Klein–Gordon levels of a spinless particle in a Woods–Saxon well, from both sides

In the continuum in two dimensions (ħ = c = 1, unit mass), (E − V)²ψ = (1 − ∇²)ψ with V = −0.3/(1 + e^(r − 10)). Bound the lowest positive E for m = 0, |m| = 1 and |m| = 2. Errors are relative to the binding energy 1 − E.

Bounds are rounded outwards (lower ones down, upper ones up). Errors come from the printed numbers.

In each sector, and for any φ(r), completing a square gives 1 − ∇² ≥ M = 1 + φ′ + (2|m| + 1)φ/r − φ². A solution needs (E − V)² ≥ M somewhere, and V ≤ 0, so E ≥ inf L with L = V + √M. From above, a trial energy E < 1 is at or above the level once ⟨(E − V)²⟩ ≥ 1 + ⟨p²⟩ in some state, so any reduced radial function u gives E ≤ ⟨V⟩ + √(1 + ⟨p²⟩ − ⟨V²⟩ + ⟨V⟩²). From a simple start, and with coefficients from convex optimization, each step adds the term that does best and can be rounded and proved in interval arithmetic, with near ties going to the shorter formula. A few of the others, picked by rank, are compared with it, using unrounded and uncertified optima. The tables give L at a few radii, the lower bound's error, and the time to round and prove it. Errors are measured from the middle of a validated node count's interval.

Take m = 0.
1. With φ = 0.1, M = 0.1/r + 0.99 and L ≥ 0.706, tightest at r ≈ 5.0.
2. Adding r/√(400 + r²) removes 52% of the error. That gain would be 93% as large with e^(−0.05r) and 21% with r e^(−r). The constant drops out. With φ = 0.6r/√(400 + r²), M = 1 + 1.2/√(400 + r²) − 0.36r²/(400 + r²) − 0.6r²/(400 + r²)^(3/2) and L ≥ 0.718, tightest at r ≈ 6.0.
A node count gives 0.729253 < E < 0.729254.
step | L(0.5) | L(2.1) | L(4.2) | L(6.6) | L(9) | error | time
1 | 0.791 | 0.719 | 0.708 | 0.712 | 0.781 | 8.6% | 40 ms
2 | 0.729 | 0.727 | 0.722 | 0.719 | 0.775 | 4.2% | 90 ms
u = √r e^(−0.24r) has ⟨p²⟩ = 36/625 = 0.0576, ⟨V⟩ ≈ −0.2817 and ⟨V²⟩ ≈ 0.0824, so the root is about 1.0269 and E ≤ 0.746 (6.2%). u = √r e^(−0.0221r²) has ⟨p²⟩ = 0.0442, ⟨V⟩ ≈ −0.291266 and ⟨V²⟩ ≈ 0.085644, so the root is about 1.021466 and E ≤ 0.73020 (0.35%).

Take |m| = 1.
1. With φ = 0.2, M = 0.6/r + 0.96 and L ≥ 0.734, tightest at r ≈ 6.3.
2. Adding r/(400 + r²) removes 42% of the error. That gain would be 97% as large with r e^(−0.5r). The constant drops out. With φ = 18r/(400 + r²), M = 1 + 72/(400 + r²) − 360r²/(400 + r²)² and L ≥ 0.749, tightest at r ≈ 6.8.
3. Adding r/(100 + r²) removes 43% of the error. That gain would be 72% as large with r/√(25 + r²). With φ = 38r/(400 + r²) − 6.4r/(100 + r²), M = 1 − 25.6/(100 + r²) + 152/(400 + r²) − 28.16r²/(100 + r²)² + 486.4r²/((100 + r²)(400 + r²)) − 1520r²/(400 + r²)² and L ≥ 0.758, tightest at r ≈ 6.8.
A node count gives 0.76979 < E < 0.76980.
step | L(2) | L(3.8) | L(5.8) | L(7.8) | L(10) | error | time
1 | 0.823 | 0.758 | 0.736 | 0.748 | 0.860 | 16% | 40 ms
2 | 0.781 | 0.770 | 0.754 | 0.756 | 0.850 | 9.0% | 80 ms
3 | 0.763 | 0.765 | 0.761 | 0.763 | 0.842 | 5.1% | 0.1 s
u = r^(3/2) e^(−0.34r) has ⟨p²⟩ = 0.1156, ⟨V⟩ ≈ −0.26470 and ⟨V²⟩ ≈ 0.07529, so the root is about 1.05374 and E ≤ 0.790 (8.8%). u = r^(3/2) e^(−0.0265r²) has ⟨p²⟩ = 0.106, ⟨V⟩ ≈ −0.27971 and ⟨V²⟩ ≈ 0.08008, so the root is about 1.05079 and E ≤ 0.7711 (0.57%).

Take |m| = 2.
1. With φ = 0.3, M = 1.5/r + 0.91 and L ≥ 0.774, tightest at r ≈ 7.1.
2. Adding r/(400 + r²) removes 43% of the error. That gain would be 91% as large with r e^(−0.5r). The constant drops out. With φ = 24r/(400 + r²), M = 1 + 144/(400 + r²) − 624r²/(400 + r²)² and L ≥ 0.793, tightest at r ≈ 7.5.
3. Adding r/√(25 + r²) removes 32% of the error. That gain would be 81% as large with r/(25 + r²). With φ = 42r/(400 + r²) − 0.34r/√(25 + r²), M = 1 − 2.04/√(25 + r²) − 0.1156r²/(25 + r²) + 252/(400 + r²) + 0.34r²/(25 + r²)^(3/2) + 28.56r²/((400 + r²)√(25 + r²)) − 1848r²/(400 + r²)² and L ≥ 0.801, tightest at r ≈ 7.6.
A node count gives 0.81832 < E < 0.81833.
step | L(3) | L(4.9) | L(6.7) | L(8.6) | L(10) | error | time
1 | 0.888 | 0.805 | 0.776 | 0.801 | 0.880 | 24% | 30 ms
2 | 0.849 | 0.823 | 0.798 | 0.807 | 0.869 | 14% | 70 ms
3 | 0.823 | 0.822 | 0.806 | 0.811 | 0.862 | 9.5% | 0.1 s
u = r^(5/2) e^(−0.43r) has ⟨p²⟩ = 0.1849, ⟨V⟩ ≈ −0.24729 and ⟨V²⟩ ≈ 0.06817, so the root is about 1.08530 and E ≤ 0.839 (11%). u = r^(5/2) e^(−0.0301r²) has ⟨p²⟩ = 0.1806, ⟨V⟩ ≈ −0.26556 and ⟨V²⟩ ≈ 0.07357, so the root is about 1.08515 and E ≤ 0.8196 (0.70%).

Without the node counts, the best bounds above put the steps from one of these levels to the next between 0.027 and 0.054, and between 0.029 and 0.062.